Local energies for two electrons on a graph of six sites and ten bonds

The bonds ⟨ij⟩ are 1–2, 1–3, 1–4, 2–4, 2–5, 3–4, 3–5, 3–6, 4–6, 5–6. An up and a down electron hop with amplitude −t, and have energy U on the same site and V on bonded sites. Enclose the lowest eigenvalue E₀ for
  (a) t = 2 on 1–2, 5–6 and 1 elsewhere; U = 3; V = −4
  (b) t = 3; U = −2; V = −4

Bounds are rounded outwards (lower ones down, upper ones up). Percentages come from the rounded numbers as printed.

(a) Let ψ depend on the particles' sites, in the order named. No off-diagonal element is positive, so by Perron–Frobenius some ground state is nonnegative and has every symmetry. Up to the site permutation (1 6)(2 5)(3 4), and exchanging the electrons, the amplitudes (with their weights) are ψ₁ on [1,1] (2), ψ₂ on [1,2] (4), ψ₃ on [1,3] (4), ψ₄ on [1,4] (4), ψ₅ on [1,5] (4), ψ₆ on [1,6] (2), ψ₇ on [2,2] (2), ψ₈ on [2,3] (4), ψ₉ on [2,4] (4), ψ₁₀ on [2,5] (2), ψ₁₁ on [3,3] (2), ψ₁₂ on [3,4] (2). The weight w counts the configurations that share an amplitude. H is symmetric for the squared norm Σ wψ², and ⟨H⟩ = Σ wψ(Hψ)/Σ wψ². On the amplitudes, H acts as
  (Hψ)₁ = 3ψ₁ − 4ψ₂ − 2ψ₃ − 2ψ₄
  (Hψ)₂ = −2ψ₁ − 4ψ₂ − ψ₄ − ψ₅ − 2ψ₇ − ψ₈ − ψ₉
  (Hψ)₃ = −ψ₁ − 4ψ₃ − ψ₄ − ψ₅ − ψ₆ − 2ψ₈ − ψ₁₁ − ψ₁₂
  (Hψ)₄ = −ψ₁ − ψ₂ − ψ₃ − 4ψ₄ − ψ₆ − 2ψ₉ − ψ₁₁ − ψ₁₂
  (Hψ)₅ = −ψ₂ − ψ₃ − 2ψ₆ − ψ₈ − ψ₉ − 2ψ₁₀
  (Hψ)₆ = −2ψ₃ − 2ψ₄ − 4ψ₅
  (Hψ)₇ = −4ψ₂ + 3ψ₇ − 2ψ₉ − 2ψ₁₀
  (Hψ)₈ = −ψ₂ − 2ψ₃ − ψ₅ − 2ψ₉ − ψ₁₀ − ψ₁₂
  (Hψ)₉ = −ψ₂ − 2ψ₄ − ψ₅ − ψ₇ − 2ψ₈ − 4ψ₉ − ψ₁₁
  (Hψ)₁₀ = −4ψ₅ − 2ψ₇ − 2ψ₈ − 4ψ₁₀
  (Hψ)₁₁ = −2ψ₃ − 2ψ₄ − 2ψ₉ + 3ψ₁₁ − 2ψ₁₂
  (Hψ)₁₂ = −2ψ₃ − 2ψ₄ − 2ψ₈ − 2ψ₁₁ − 4ψ₁₂
The row sums are −5, −12, −12, −12, −8, −8, −5, −8, −12, −12, −5, −12, so E₀ ≥ −12 (Gershgorin).

For any positive ψ, the lowest level is a weighted average of the entry-by-entry ratios Hψ/ψ, as the overlap of ψ with that nonnegative ground state shows. So the least ratio is a lower bound (Barta), while ⟨H⟩ is an upper bound. ψ = (3, 5, 5, 5, 3, 3, 3, 4, 5, 4, 3, 5) gives Hψ = (−31, −49, −50, −54, −33, −32, −29, −37, −52, −42, −31, −54), with ratios of about −10.33, −9.8, −10, −10.8, −11, −10.67, −9.67, −9.25, −10.4, −10.5, −10.33, −10.8. The least gives E₀ ≥ −11, and ⟨H⟩ = (−186 − 980 − 1000 − 1080 − 396 − 192 − 174 − 592 − 1040 − 336 − 186 − 540)/(18 + 100 + 100 + 100 + 36 + 18 + 18 + 64 + 100 + 32 + 18 + 50) = −1117/109 ≤ −10.2477.

ψ = (11, 17, 18, 20, 12, 12, 11, 14, 19, 16, 12, 20) gives Hψ = (−111, −177, −187, −208, −124, −124, −105, −139, −196, −162, −118, −208), with ratios of about −10.09, −10.41, −10.39, −10.4, −10.33, −10.33, −9.55, −9.93, −10.32, −10.125, −9.83, −10.4. The least gives E₀ ≥ −177/17 ≥ −10.4118, and ⟨H⟩ = (−2442 − 12036 − 13464 − 16640 − 5952 − 2976 − 2310 − 7784 − 14896 − 5184 − 2832 − 8320)/(242 + 1156 + 1296 + 1600 + 576 + 288 + 242 + 784 + 1444 + 512 + 288 + 800) = −7903/769 ≤ −10.2769.

Hence −10.4118 ≤ E₀ ≤ −10.2769, a gap of 2.1% of the trial energy's depth below the best unsymmetrized configuration (at −4). Numerically (uncertified) E₀ ≈ −10.2810, so the lower bound has 97% of the slack.

(b) Now
  (Hψ)₁ = −2ψ₁ − 6ψ₂ − 6ψ₃ − 6ψ₄
  (Hψ)₂ = −3ψ₁ − 4ψ₂ − 3ψ₄ − 3ψ₅ − 3ψ₇ − 3ψ₈ − 3ψ₉
  (Hψ)₃ = −3ψ₁ − 4ψ₃ − 3ψ₄ − 3ψ₅ − 3ψ₆ − 3ψ₈ − 3ψ₁₁ − 3ψ₁₂
  (Hψ)₄ = −3ψ₁ − 3ψ₂ − 3ψ₃ − 4ψ₄ − 3ψ₆ − 3ψ₉ − 3ψ₁₁ − 3ψ₁₂
  (Hψ)₅ = −3ψ₂ − 3ψ₃ − 3ψ₆ − 3ψ₈ − 3ψ₉ − 3ψ₁₀
  (Hψ)₆ = −6ψ₃ − 6ψ₄ − 6ψ₅
  (Hψ)₇ = −6ψ₂ − 2ψ₇ − 6ψ₉ − 6ψ₁₀
  (Hψ)₈ = −3ψ₂ − 3ψ₃ − 3ψ₅ − 6ψ₉ − 3ψ₁₀ − 3ψ₁₂
  (Hψ)₉ = −3ψ₂ − 3ψ₄ − 3ψ₅ − 3ψ₇ − 6ψ₈ − 4ψ₉ − 3ψ₁₁
  (Hψ)₁₀ = −6ψ₅ − 6ψ₇ − 6ψ₈ − 4ψ₁₀
  (Hψ)₁₁ = −6ψ₃ − 6ψ₄ − 6ψ₉ − 2ψ₁₁ − 6ψ₁₂
  (Hψ)₁₂ = −6ψ₃ − 6ψ₄ − 6ψ₈ − 6ψ₁₁ − 4ψ₁₂
The row sums are −20, −22, −25, −25, −18, −18, −20, −21, −25, −22, −26, −28, so E₀ ≥ −28.

ψ = (4, 4, 5, 5, 4, 4, 4, 4, 5, 4, 6, 6) gives Hψ = (−92, −94, −119, −122, −78, −84, −86, −99, −113, −88, −138, −144), with ratios −23, −23.5, −23.8, −24.4, −19.5, −21, −21.5, −24.75, −22.6, −22, −23, −24. The least gives E₀ ≥ −99/4 = −24.75, and ⟨H⟩ = (−736 − 1504 − 2380 − 2440 − 1248 − 672 − 688 − 1584 − 2260 − 704 − 1656 − 1728)/(32 + 64 + 100 + 100 + 64 + 32 + 32 + 64 + 100 + 32 + 72 + 72) = −4400/191 ≤ −23.0366.

ψ = (12, 12, 15, 16, 10, 11, 10, 12, 14, 10, 18, 19) gives Hψ = (−282, −270, −354, −367, −222, −246, −236, −282, −326, −232, −420, −442), with ratios of about −23.5, −22.5, −23.6, −22.94, −22.2, −22.36, −23.6, −23.5, −23.29, −23.2, −23.33, −23.26. The least gives E₀ ≥ −118/5 = −23.6, and ⟨H⟩ = (−6768 − 12960 − 21240 − 23488 − 8880 − 5412 − 4720 − 13536 − 18256 − 4640 − 15120 − 16796)/(288 + 576 + 900 + 1024 + 400 + 242 + 200 + 576 + 784 + 200 + 648 + 722) ≤ −23.1426.

Hence −23.6 ≤ E₀ ≤ −23.1426, a gap of 2.4% of the trial energy's depth below the best unsymmetrized configuration (at −4). Numerically E₀ ≈ −23.1515, so the lower bound has 98% of the slack.